Sum-rule bounds on the polarizability of SbP

SbP has a bond of 2.20 Å, with z pointing from Sb to P. Ĥ is the Coulomb Hamiltonian of 8 electrons (30 more are frozen) in 8 orbitals: 8σ² 9σ² 4π⁴ of Hartree–Fock (RHF) in def2-TZVPD (whose core potential replaces a further 28 electrons, not counted in the labels), and the 4 virtual combinations spanning their coupled response to an electric field along z. Its rounded integrals define a finite-basis problem, not the continuum one. Energies are in Eh, with totals counted from E(RHF) = −579.995 Eh. The Fock levels are 8σ −0.581, 9σ −0.366, 4π −0.328, v₁ 0.013, v₂ 0.121 and v₃ 0.287. Percentages are uncertified weights of vectors in excitations i → a of the RHF determinant (only the largest are listed).

ψ is the lowest of 492 ¹A₁ states (in C₂v). An excited state n, at ω above it, has strength s = |⟨n|Z|ψ⟩|², where Z sums the electrons' coordinates. Bound α_zz = 2Σs/ω in atomic units, from the sums m_k = Σsωᵏ, which are expectation values in ψ, and a sharp floor under ω. Bounds are rounded outwards. Widths are taken from the printed bounds; other table entries, intermediate steps and diagnostics use unrounded values.

Z takes ψ into 491 excited ¹A₁ states, as 51% 4π → v₁ and 38% 9σ → v₂. The lowest (97% 4π → v₁) has ω ≥ Δ = 0.153. Both ψ and Δ come from an untimed diagonalization, and are then verified. The sums are m₀ = 15.1234, m₁ = 4.70331, m₂ = 1.50396 and m₃ = 0.512759. Putting every ω at Δ gives Unsöld's α_zz ≤ 2m₀/Δ = 30.247/0.153 ≈ 198. The mean is a₁ = m₁/m₀ = 0.31099, so by convexity α_zz ≥ 30.247/0.31099 ≈ 97.2. With the variance b₁² = m₂/m₀ − a₁² ≈ 0.002728, the worst case is a 2×2 matrix with elements a₁, b₁ and a* that has one level at Δ. That needs a* = 0.153 + 0.002728/(0.31099 − 0.153) ≈ 0.1703, so α_zz ≤ 30.247/(0.31099 − 0.002728/0.1703) ≈ 102.6. From m₃ the true element is a₂ ≈ 0.7806, and 30.247/(0.31099 − 0.002728/0.7806) ≈ 98.3 is a lower bound again. In general the sums through m_2k fix k Lanczos steps, and α_zz = 2m₀/(a₁ − b₁²/(a₂ − b₂²/…)). As the derivatives of 1/ω alternate in sign, this is too low when cut off after a_k (Gauss), and too high when closed by the a* that puts a pole at Δ (Radau):
k | a_k | b_k | a* | α_zz ≥ | ≤ | width/middle
1 | 0.3110 | 0.05223 | 0.1703 | 97.2 | 102.6 | 5.4%
2 | 0.7806 | 0.3824 | 0.3926 | 98.3 | 99.4 | 1.1%
3 | 1.138 | 0.6602 | 0.7375 | 98.58 | 98.95 | 0.37%
4 | 1.239 | 0.5926 | 0.8530 | 98.71 | 98.86 | 0.15%
5 | 1.726 | 0.5834 | 0.5430 | 98.760 | 98.805 | 0.046%
6 | 1.884 | 0.6636 | 0.4813 | 98.7679 | 98.7778 | 0.010%

The 6 steps take 0.9 ms. At k = 2, Gauss puts the rounded strengths 14.94 at 0.305 and 0.18 at 0.786, and Radau 0.45 at 0.153, 14.61 at 0.313 and 0.06 at 1.018. The uncertified spectrum's main lines are 1.48 at 0.238 (66% 4π → v₁) and 13.5 at 0.314 (66% 9σ → v₂). Radau's pole at Δ gives 5.9% of its bound, but that level is dark. The upper side has 61% of the unrounded slack. The oscillator strengths sum to 2m₁ = 9.41, against 8 active electrons, and Kirkwood's continuum formula 4m₀²/8 = 114.4 is no lower bound here: it exceeds the upper one.

For comparison, coupled Hartree–Fock with all explicit electrons and all of def2-TZVPD gives α_zz = 103 (uncertified). At a frequency ν < 0.153, 2/ω becomes 1/(ω − ν) + 1/(ω + ν). At k = 6, the ν² coefficient of α_zz lies in [1090.8, 1094.9], and α_zz(ν) in:
ν | k = 1 | k = 2 | k = 6
0.046 | [99.4, 106.2] | [100.6, 102.1] | [101.134, 101.155]
0.092 | [106, 121] | [108.1, 111.6] | [109.01, 109.13]
0.14 | [121, 222] | [124, 154] | [126.6, 128.9]